Free energy of a mixed-spin Heisenberg cluster on a Möbius ladder of 3 rungs

Quantum spins a, c, e of size 1 and b, d, f of size 3/2 have H = ΣJ S·S′ = a·b + a·d + a·f + b·c + b·e + c·d + c·f + d·e + e·f. With ħ and Boltzmann's constant 1, bound F = −T ln Z at T = 3.

Bounds are rounded outwards (lower ones down, upper ones up), and the gaps between them come from the printed numbers.

There are 3³ × 4³ = 1728 states. With X = S(S + 1) = 2 and 15/4, the means mₙ of Hⁿ over them are m₁ = 0, m₂ = ΣJ²XX′/3 = (9×2×(15/4))/3 = 45/2 and, with no triangles, m₃ = −ΣJ³XX′/6 = −(9×2×(15/4))/6 = −45/4. Exact integer traces give the next ones as 14385/8, −46395/16, 7564475/32, −48789685/64.

Adding angular momenta, a·(b + d + f) ≥ −11/2, c·(b + d + f) ≥ −11/2 and e·(b + d + f) ≥ −11/2, so H ≥ −33/2. Parallel spins give the ceiling 27/2.

Z/1728 is the mean over the spectrum of φ(x) = exp(−(1/3)x), whose derivatives alternate in sign. A Gauss, Radau or Lobatto rule replaces the spectrum by a few weighted nodes with the same first K moments. It fixes none, one or both of those two ends as nodes, and the others are the roots of an orthogonal polynomial. By Hermite's remainder it overestimates Z if it has a node at −33/2, and otherwise underestimates it.
K = 2: Radau gives (10/131) φ(−33/2) + (121/131) φ(15/11) ≈ 18.68 + 0.59, so F ≥ −31.240.
   Radau gives (81/91) φ(−5/3) + (10/91) φ(27/2) ≈ 1.5514 + 0.0012, so F ≤ −23.683.
K = 3: Lobatto gives (111/2887) φ(−33/2) + 0.8959 φ(−25/89) + (161/2453) φ(27/2) ≈ 9.408 + 0.984 + 0.001, so F ≥ −29.388.
   Gauss, from the roots of 2x² + x − 45, gives (9/19) φ(−5) + (10/19) φ(9/2) ≈ 2.508 + 0.117, so F ≤ −25.259.
K = 4: Radau, from the roots of 69x² − 235x − 1185, gives (70/4091) φ(−33/2) + 0.6467 φ(−2.777) + 0.3362 φ(6.183) ≈ 4.187 + 1.632 + 0.043, so F ≥ −27.670.
   Radau, from the roots of 111x² + 570x − 1640, gives 0.2627 φ(−7.190) + 0.7047 φ(2.055) + 0.03262 φ(27/2) ≈ 2.886 + 0.355 + 0.0004, so F ≤ −25.892.
K = 5: Lobatto, from the roots of 460194x² + 582189x − 7299535, gives 0.010247 φ(−33/2) + 0.4251 φ(−4.665) + 0.5416 φ(3.400) + 0.02303 φ(27/2) ≈ 2.507 + 2.013 + 0.174 + 0.0003, so F ≥ −27.004.
   Gauss, from the roots of x³ + 1.359x² − 79.24x − 19.32, gives 0.1238 φ(−9.492) + 0.7151 φ(−0.2430) + 0.1611 φ(8.376) ≈ 2.930 + 0.775 + 0.010, so F ≤ −26.301.
K = 6: Radau, from the roots of x³ − 4.61619x² − 58.8884x + 83.2920, gives 0.0067794 φ(−33/2) + 0.254496 φ(−6.47176) + 0.6458 φ(1.317) + 0.09296 φ(9.771) ≈ 1.6589 + 2.2007 + 0.4163 + 0.0036, so F ≥ −26.726.
   Radau, from the roots of x³ + 8.56979x² − 42.2069x − 125.862, gives 0.0616995 φ(−11.3166) + 0.570785 φ(−2.2333) + 0.350769 φ(4.9801) + 0.0167464 φ(27/2) ≈ 2.682 + 1.202 + 0.067 + 0.0002, so F ≤ −26.486.

Twenty traces took 1 s. Gaps are relative to −T ln 1728 − F, which is 4.23 at the last row's midpoint, and some odd K are skipped.
K | F ≥ | F ≤ | gap
6 | −26.726 | −26.486 | 5.7%
7 | −26.629 | −26.556 | 1.7%
8 | −26.605 | −26.585 | 0.47%
9 | −26.5967 | −26.5919 | 0.11%
10 | −26.59544 | −26.59444 | 0.024%
12 | −26.594982 | −26.594949 | 0.00078%
14 | −26.59496702 | −26.59496627 | 1.8×10⁻⁵%
For the lower bound at K = 6, the bond-by-bond floor −45/2 gives −27.090.

The susceptibility has χT = tr M²e^(−H/T)/Z, with M = ΣSᶻ. The same rules bound that trace, on the spectrum weighted by M², and it is divided by the opposite bound on Z. The mean of M² over all states is ΣX/3 = 23/4, that of M²H is (2/9)ΣJXX′ = 15, and higher powers of H give 1435/8, 17685/16, 1524305/96, 24728765/192. With K = 12:
T | F ≥ | F ≤ | χT ≥ | χT ≤
12 | −90.414 | −90.413 | 4.657 | 4.658
6 | −46.706 | −46.705 | 3.821 | 3.822
3 | −26.595 | −26.594 | 2.663 | 2.664
3/2 | −19.449 | −19.438 | 1.66 | 1.70
3/4 | −17.64 | −17.48 | 0.95 | 1.71